Carrying a lower bound's operators from one molecule to another: the out-of-plane π electrons of the molecule C#COC#C with its C4–C5 bond stretched to 2.35 Å

The molecule C₄H₂O (SMILES C#COC#C, with its heavy atoms numbered from the left), with its C4–C5 bond stretched from 1.20 to 2.35 Å. Bond lengths in Å: C1–C2 1.20. We keep 6 electrons in 5 atom-centred combinations of RHF/6-31G orbitals, and freeze the other 28. They are 1 = p(C1), 2 = p(C2), 3 = p(O), 4 = p(C4), 5 = p(C5).

Let a_p and b_p remove an up and a down electron from orbital p, and E_pq = a_p†a_q + b_p†b_q. Then H = Σ h_pq E_pq + ½ Σ (pq|rs) (E_pq E_rs − δ_qr E_ps) is defined by these rounded integrals, with h_pq = h_qp and (pq|rs) = (qp|rs) = (rs|pq). Any others are set to zero. That can drop small repulsion integrals. With that and the rounding, this H is only a model of the active space. Energies are in millihartree.
h11 = −1318, h22 = −1662, h33 = −2143, h44 = −1380, h55 = −1441, h12 = −170, h13 = 18, h14 = 1, h23 = −129, h24 = −3, h34 = −118, h35 = 3, h45 = −18
(11|11) = 628, (11|22) = 356, (11|33) = 200, (11|44) = 151, (11|55) = 97, (22|22) = 659, (22|33) = 355, (22|44) = 221, (22|55) = 117, (33|33) = 839, (33|44) = 349, (33|55) = 142, (44|44) = 628, (44|55) = 214, (55|55) = 573
(12|12) = 6, (23|23) = 3, (34|34) = 4
(11|12) = −9, (11|13) = 6, (11|23) = −6, (22|12) = −10, (22|23) = −2, (22|24) = −2, (22|45) = −2, (33|12) = −9, (33|13) = 9, (33|23) = −11, (33|34) = −16, (33|35) = 2, (33|45) = −4, (44|12) = −3, (44|14) = 2, (44|34) = −3, (44|45) = −7, (55|34) = −3, (55|35) = 2, (55|45) = −4

E₀ is the lowest energy of this finite-basis H for 6 electrons with total spin 0. ⟨H⟩ is linear in the moments γ_pq = ⟨E_pq⟩ and Γ(pq|rs) = ⟨E_pq E_rs⟩ − δ_qr γ_ps, the spin-free one- and two-electron reduced density matrices (RDMs). As H is real, we can take the state to be real, with γ_pq = γ_qp and Γ(pq|rs) = Γ(rs|pq) = Γ(qp|sr). Minimizing ⟨H⟩ over all values of the moments that meet a chosen set of necessary conditions is a semidefinite program, and gives a lower bound (the variational 2-RDM method, or bootstrap).

Our operators are the excitations E_pq, the triplet excitations M_pq = √6 b_p†a_q, the singlet pairs S_pq = b_q a_p + b_p a_q, the triplet pairs T_pq = √6 a_q a_p, the hole pairs S† and T†, and c_p = √2 a_p and c†. The square roots only clear fractions. Averaging a state over all directions of its spin leaves γ and Γ unchanged, so we always do so, for trial states too. Then γ and Γ determine the averages of our operators' products.

The N-representability conditions that we impose are:
- Sum rules, two for the number of electrons and one for the total spin: Σ γ_pp = 6, Σ_r Γ(pq|rr) = 5γ_pq and Σ_r Γ(pr|rq) = −γ_pq.
- Box bounds: 0 ≤ γ_pp ≤ 2, 0 ≤ Γ(pp|qq) ≤ 4, and any other γ is within ±1 and Γ within ±2.
- ⟨A†A⟩ ≥ 0 for each single operator A above.
- The square O†O has ⟨O†O⟩ ≥ 0 for every real combination O of the operators in a chosen basis, so that their moment matrix ⟨A†B⟩ is positive semidefinite. It has a block for each type of operator, and the constant 1 counts as type E. Complete blocks give the P (S, T), Q (S†, T†) and G (E, M) conditions.

This H is small enough to diagonalize, so we do that first. To make a trial state, we take the main kets of the exact lowest state, and optimize and round their amplitudes. This trial state, which we don't normalize, gives an upper bound. In its kets, pq creates the singlet pair a_p†b_q† + a_q†b_p†, and pp creates a_p†b_p†.
ψ = 200|12 33 55⟩ + 152|11 33 55⟩ + 132|22 33 55⟩ + 75|12 34 55⟩ + 58|22 34 55⟩ − 54|13 22 55⟩ + 52|11 34 55⟩ + 45|11 23 55⟩ + 21|12 33 45⟩ − 20|14 33 55⟩ + 17|11 33 45⟩ − 15|14 22 55⟩ + 14|12 44 55⟩ + 13|22 33 45⟩ − 13|24 33 55⟩ + 11|11 24 55⟩ + 11|22 44 55⟩ + 8|11 22 55⟩ + 8|11 44 55⟩ − 7|12 35 44⟩ − 7|14 23 55⟩ − 6|13 22 45⟩ + 5|11 23 45⟩ − 5|11 35 44⟩ − 5|22 35 44⟩ + 4|13 44 55⟩ + 3|23 44 55⟩ − |11 25 44⟩ + |15 22 44⟩ + |15 33 44⟩
Its energy is U ≈ −6714.639, and its correlation energy, counted from the determinant of its most occupied natural orbitals, is 30. The orbitals hold 1.05, 1.01, 1.71, 0.25 and 1.98 electrons. By the gap we mean U minus the lower bound, and by a gain or loss a rise or fall of the lower bound. We also solve with complete blocks beforehand, and use that bound and E₀ to judge our progress and decide when to stop.

We start from 47 operators, and add 9 by a quick search that, after each solve, takes the candidate with the highest estimated gain per operator. That gives this basis:
Complete blocks: c, c†
Block E: 1, E11, E12, E21, E22, E32, E33, E34, E42, E43, E44, E54, E55
Block M: M11, M12, M14, M21, M22, M24, M33, M34, M41, M42, M43, M44, M55
Block S: S11, S12, S22, S33, S34, S44, S55
Block S†: all but S14†, S15†, S23†, S24†, S25† and S45†
Block T: T12, T34
Block T†: T12†, T34†
The bound is then −6748.7.

At each step we look for single operators or small groups that would rule out the current minimizer, and shortlist them, mainly by cheap estimates that use ψ. We try each candidate by solving again, and keep the one that raises the bound most per operator. Those that we show or work through are picked afterwards: the winner, and a sample that favours large gains and violations. Choices are made before rounding, and ties or very near ties are broken arbitrarily. Gains, losses and computed bounds follow from the rounded gaps, so a very small gain or loss shows as zero. Moments, matrix entries, weights and other diagnostics are each rounded from unrounded values, so they can disagree in the last digits, or show as zero when small. Numbers are computed in floating point unless they are called proved. Proved bounds are rounded outwards, and the windows between them come from the printed numbers, as do percentages. By the minimizer we mean the optimal moments, taken near their analytic centre if they aren't unique.

In tables, O combines the new operators, and perhaps some already in the basis, so that its square has a negative average at the minimizer.

Steps 1 to 12, showing only what we keep:
step | gap | add | O | ⟨O†O⟩ | in ψ | gain
1 | 34.1 | E23 | E22 + 0.9 E11 − 0.9 E33 − 0.7 E23 − 0.6 E44 | −0.45 | 0.088 | 19.6
2 | 14.52 | E31 | E31 + 0.7 E34 − 0.5 E32 | −0.25 | 0.050 | 4.65
3 | 9.87 | E45 | E33 − 0.9 E54 − 0.9 E55 + 0.8 E44 − 0.3 E45 + 0.2 E23 | −0.069 | 0.036 | 1.91
4 | 7.96 | E24 | E24 + E54 − 0.4 E23 | −0.37 | 0.032 | 1.55
5 | 6.41 | M23 | M21 − 0.7 M22 + 0.4 M23 − 0.3 M24 | −0.044 | 0.042 | 1.55
6 | 4.86 | M13 | M33 − 0.5 M34 + 0.4 M43 − 0.3 M13 − 0.3 M55 | −0.051 | 0.037 | 1.02
7 | 3.84 | E13 | E54 − 0.7 E13 − 0.7 E23 | −0.13 | 0.079 | 0.62
8 | 3.22 | S24† | S35† + 0.8 S13† − 0.4 S24† − 0.3 S11† | −0.058 | 0.016 | 0.40
9 | 2.818 | M32 | M12 + 0.9 M22 + 0.9 M32 + 0.26 M42 | −0.020 | 0.031 | 0.300
10 | 2.518 | S23† | S35† + 0.9 S23† + 0.3 S22† + 0.3 S24† | −0.023 | 0.0078 | 0.221
11 | 2.297 | E52 | E52 − 0.7 E44 + 0.3 E43 | −0.048 | 0.024 | 0.207
12 | 2.090 | E14 | E54 − 0.7 E14 + 0.3 E13 − 0.1 E55 | −0.027 | 0.019 | 0.115

With 12 operators added, the gap is 1.975. We stop here, and accept this gap against the 0.788 that complete blocks would leave. We try removing each operator in turn, and drop 16 that add little. We keep these, with a gap of 2.028:
Block E: all but E15, E25, E35, E41, E51, E53 and E55
Block M: all but M15, M25, M31, M35, M45, M51, M52, M53, M54 and M55
Block S: S22, S33, S34, S44
Block S†: all but S14†, S15†, S25† and S45†
Block c†: c2†, c3†, c5†

The dual solution is a certificate: it writes ⟨H⟩ as the bound plus nonnegative terms, such as weighted squares. A term's slack is its value in ψ, so the slacks add up to the gap and show where the bound, or ψ, falls short. In a tight certificate, an operator's square can therefore have a large weight only if the operator nearly annihilates ψ. A certificate's split into squares isn't unique, so squares that we quote in different places can come from different splits.

The sum-of-squares certificate for the conditions that we chose, rounded to rational numbers and verified in exact arithmetic, proves E₀ ≥ −6716.667. These are some of its main squares:
weight | operator | slack
314 | E11 + 0.41 E22 − 0.23 E12 − 1.41 + … | 0.27
194 | E22 + 0.38 E33 + 0.35 E12 − 1.63 + … | 0.28
70 | M33 + 0.4 M43 − 0.27 M32 + 0.22 M23 + … | 0.23
26 | M12 + 0.64 M22 − 0.44 M21 − 0.43 M11 + … | 0.07
The sum E11 + E22 counts the electrons in p(C1) and p(C2) together, and that number fluctuates much less than its parts: its variance is 0.068 in ψ, against 0.34 for E11 alone.
The operator M33 + 0.4 M43 puts an electron into the bonding combination of p(O) and p(C4), φ3 + 0.4φ4 (where φ_p is orbital p), which already holds 1.92 electrons. So its square averages to only 0.21 in ψ, against 0.82 for M33 alone.
The operator M12 + M22 puts an electron into the bonding combination of p(C1) and p(C2), φ1 + φ2, which already holds 1.94 electrons. So its square averages to only 0.21 in ψ, against 1.0 for M12 alone.

With the trial state, we have proved −6716.667 ≤ E₀ ≤ −6714.638, a window of 2.029, or 6.8% of ψ's correlation energy. Our earlier diagonalization gave E₀ ≈ −6714.751, so the lower bound is off by 1.916 and the upper by 0.113.

The next molecule: The molecule C₄H₆O (SMILES C=COC=C, with its heavy atoms numbered from the left), with its C4–C5 bond stretched from 1.32 to 2.60 Å. Bond lengths in Å: C1–C2 1.32. We keep 6 electrons in 5 atom-centred combinations of RHF/6-31G orbitals, and freeze the other 32. They are 1 = p(C1), 2 = p(C2), 3 = p(O), 4 = p(C4), 5 = p(C5). We choose molecules whose active orbitals, when localized, have the same pattern of σ and π bonds, if any. We number each one's orbitals to match the last as well as we can, by their integrals and mean-field density, and carry each operator over by those numbers. H now has these integrals:
h11 = −1313, h22 = −1629, h33 = −2131, h44 = −1381, h55 = −1279, h12 = −134, h13 = 7, h14 = 4, h15 = 1, h23 = −116, h24 = −5, h25 = 1, h34 = −109, h35 = 2, h45 = −10
(11|11) = 609, (11|22) = 332, (11|33) = 213, (11|44) = 143, (11|55) = 89, (22|22) = 633, (22|33) = 340, (22|44) = 213, (22|55) = 109, (33|33) = 824, (33|44) = 340, (33|55) = 147, (44|44) = 621, (44|55) = 195, (55|55) = 539
(12|12) = 6, (23|23) = 3, (34|34) = 4
(11|12) = −11, (11|13) = 4, (11|14) = 2, (11|23) = −3, (11|24) = −2, (22|12) = −13, (22|23) = −2, (22|45) = −2, (33|12) = −6, (33|13) = 5, (33|23) = −9, (33|24) = 2, (33|34) = −16, (33|45) = −4, (44|12) = −3, (44|14) = 2, (44|34) = −5, (44|45) = −9, (55|35) = 2, (55|45) = −3

As before, we first diagonalize H, solve with complete blocks, and make a trial state:
ψ = 200|12 33 55⟩ + 131|11 33 55⟩ + 128|22 33 55⟩ + 86|12 34 55⟩ + 65|22 34 55⟩ + 52|11 34 55⟩ − 52|13 22 55⟩ + 38|11 23 55⟩ + 31|12 33 45⟩ − 29|14 33 55⟩ + 22|11 33 45⟩ − 20|24 33 55⟩ + 19|22 33 45⟩ + 17|12 44 55⟩ − 17|14 22 55⟩ + 13|22 44 55⟩ − 11|12 35 44⟩ − 11|14 23 55⟩ + 10|11 24 55⟩ − 10|13 22 45⟩ + 9|11 44 55⟩ + 7|11 23 45⟩ − 7|11 35 44⟩ − 7|22 35 44⟩ + 6|11 22 55⟩ + 5|13 44 55⟩ + 5|23 44 55⟩ + 2|15 22 44⟩ + 2|15 33 44⟩ + |12 33 44⟩
Its energy is U ≈ −6336.798, and its correlation energy, counted from the determinant of its most occupied natural orbitals, is 39. The orbitals hold 1.00, 1.04, 1.66, 0.33 and 1.96 electrons, each rounded separately.

With the same 52 operators, the bound is −6342.20 and the gap is 5.40. This is what removing some of them would lose, for the last H and for this one:
operator | loss before | loss now
E14 | 0.123 | 0.42
E22 | 19.29 | 36.6
E24 | 0.264 | 0.30
E34 | 1.12 | 3.89
E42 | 0.239 | 0.29
M14 | 0.142 | 0.41
M21 | 0.576 | 0.74
S22† | 0.159 | 0.07
S35† | 7.95 | 7.62
S55† | 7.77 | 7.64

Step 1. The gap is 5.40. We try 38 candidates, and show 10.
Slack in each block or other part of the certificate, leaving out any that rounds to zero: box bounds 2.1, E 1.9, M 0.9, S 0.2, S† 0.3.
The off-diagonal moments that lower the minimizer's energy most, relative to ψ, are γ23 = 0.280 (0.260 in ψ; coefficient −232 in ⟨H⟩, counting every term with this moment), γ15 = −1 (0.03 in ψ; coefficient 2 in ⟨H⟩), γ45 = 0.29 (0.25 in ψ; coefficient −20 in ⟨H⟩) and Γ(33|45) = 0.50 (0.44 in ψ; coefficient −8 in ⟨H⟩).
add | O | ⟨O†O⟩ | in ψ | gain
E15 | E44 + 0.8 E15 | −1.8 | 1.0 | 1.72
E41 | E41 − 0.7 E42 + 0.6 E45 | −0.37 | 0.85 | 2.21
E51 | E51 + 0.9 E44 | −2.8 | 0.36 | 2.18
M52 | M52 − 0.9 M12 | −5.6 | 0.94 | 0.37
M54 | M54 − 0.9 M14 | −6.0 | 0.40 | 0.41
S15† | S15† − S55† | −4.7 | 0.02 | 1.07
S45† | S33† − 0.8 S45† + 0.5 S34† | −0.049 | 0.0039 | 0.07
T12†, T25† | T12† + T25† | −2.6 | 0.20 | 0.59
c1, c2, c5 | c1 − 0.7 c2 + 0.5 c5 | −0.19 | 0.80 | 0.44
c1† | c5† − 0.6 c1† | −0.79 | 0.43 | 2.11
We keep E41, which moves an electron from p(C1) to p(C4). The operator E41 − E42 takes an electron from the antibonding combination of p(C1) and p(C2), φ1 − φ2, which holds only 0.14 electrons. So its square averages to only 0.26 in ψ, against 0.90 for E41 alone. The new certificate has E41 in the square of E11 − 0.82 E31 − 0.33 E41 − 1.55 + …, with weight 24.

If a square averages to −v at the minimizer, forcing it up to zero should raise the bound by about kv²/2, where k is its stiffness. A new operator often gains more than that, since it allows other squares too. One extra solve gives the stiffness of every square: 1/k = gᵀ(∇²Φ)⁻¹g, where g is the gradient of that average with respect to the independent moments, and Φ = −μ Σ log det is the interior-point solver's barrier, summed over the blocks and scalar inequalities, at the central path's point with μ = gap/200. These estimates can be a poor guide, so we leave them out at steps where box bounds account for much of the gap, and out of a step's table, or its set of worked examples, if that has an estimate far above the gap.

Step 2. The gap is 3.19. We try 38 candidates, and show 8.
Terms with most slack, taking at most one from each block: the square of E22 + 0.98 E11 − 0.6 E44 − 1.46 + … with weight 114 has 0.9; the square of M33 − 0.97 M34 + 0.5 M43 + 0.37 M23 + … with weight 24 has 0.40.
add | lowest eigenvector of the enlarged matrix | eigenvalue −v | eigenvector's square in ψ | k | kv²/2 | gain
E51 | 0.7 E51 + 0.3 E41 − 0.3 E11 − 0.3 E21 + … | −0.27 | 0.024 | 0.032 | <0.01 | 0.17
M31 | 0.5 M11 + 0.5 M31 + 0.3 M22 − 0.3 M33 + … | −0.014 | 0.013 | 1200 | 0.12 | 0.16
M45 | 0.6 M44 − 0.5 M12 − 0.4 M21 − 0.1 M45 + … | −0.049 | 0.023 | 0.078 | <0.01 | 0.07
M51 | 0.7 M51 − 0.4 M22 − 0.3 M12 + 0.3 M42 + … | −0.29 | 0.028 | 0.0026 | <0.01 | 0.00
M52 | 0.7 M52 − 0.6 M12 + 0.2 M11 − 0.2 M22 + … | −0.39 | 0.007 | 0.0035 | <0.01 | 0.01
M54 | 0.7 M54 + 0.5 M12 − 0.4 M14 − 0.2 M11 + … | −0.45 | 0.012 | 0.0027 | <0.01 | 0.08
S11, S12 | 0.6 S44 − 0.5 S12 + 0.5 S11 + 0.3 S22 + … | −0.075 | 0.0057 | 130 | 0.37 | 0.24
c1† | 0.8 c5† − 0.4 c2† − 0.4 c3† − 0.3 c1† | −0.047 | 0.023 | 44 | 0.05 | 0.08
We keep E51, which moves an electron from p(C1) to p(C5). To see why E51 and E41 go together, note that E51|12 33 45⟩ = −E41|12 33 55⟩. These kets have amplitudes 31 and 200 in ψ, so they cancel in E51 + 0.15 E41. Its square averages to 0.0010 in ψ, against 0.020 for E51 alone. The new certificate has E51 in the square of E51 − 0.54 E54 + 0.25 E52 + 0.17 E41 + …, with weight 5.7.

Steps 3 to 5, showing only what we keep:
step | gap | add | O | ⟨O†O⟩ | in ψ | gain
3 | 3.02 | M31 | M21 + 0.9 M11 + 0.5 M31 + 0.35 M22 + 0.07 M13 | −0.012 | 0.0093 | 0.28
4 | 2.740 | E15 | (no short one found with round coefficients and a sizeable violation) | – | – | 0.155
5 | 2.585 | S14† | S55† − 0.7 S13† + 0.3 S22† − 0.2 S14† | −0.0051 | 0.0046 | 0.110

With 5 operators added, the gap is 2.475. We stop here, and accept this gap against the 1.055 that complete blocks would leave. We try removing each operator in turn, and drop S22, c2†, c3† and c5†, which add little. The gap is then 2.519.

The sum-of-squares certificate for the conditions that we chose, rounded to rational numbers and verified in exact arithmetic, proves E₀ ≥ −6339.317. These are some of its main squares:
weight | operator | slack
232 | E11 − 0.3 E44 + 0.28 E21 − 0.75 + … | 0.43
177 | E22 − 0.31 E21 + 0.28 E12 − 1.08 + … | 0.42
51 | S34† − 0.5 S13† + 0.46 S24† + 0.44 S44† + … | 0.14
17 | M11 + 0.96 M21 − 0.46 M12 + 0.39 M31 + … | 0.13
The operator E22 − E21 takes an electron from the antibonding combination of p(C2) and p(C1), φ2 − φ1, which holds only 0.14 electrons. So its square averages to only 0.32 in ψ, against 1.4 for E22 alone.

With the trial state, we have proved −6339.317 ≤ E₀ ≤ −6336.797, a window of 2.520, or 6.5% of ψ's correlation energy. Our earlier diagonalization gave E₀ ≈ −6337.016, so the lower bound is off by 2.301 and the upper by 0.219.

Here is a summary, with the gap that each H has if we give it the final basis, or complete blocks:
molecule | gap at first | added | dropped | kept | gap then | with the final basis | with complete blocks
1 | 34.1 | 12 | 16 | 52 | 2.028 | 1.548 | 0.788
2 | 5.40 | 5 | 4 | 53 | 2.519 | 2.519 | 1.055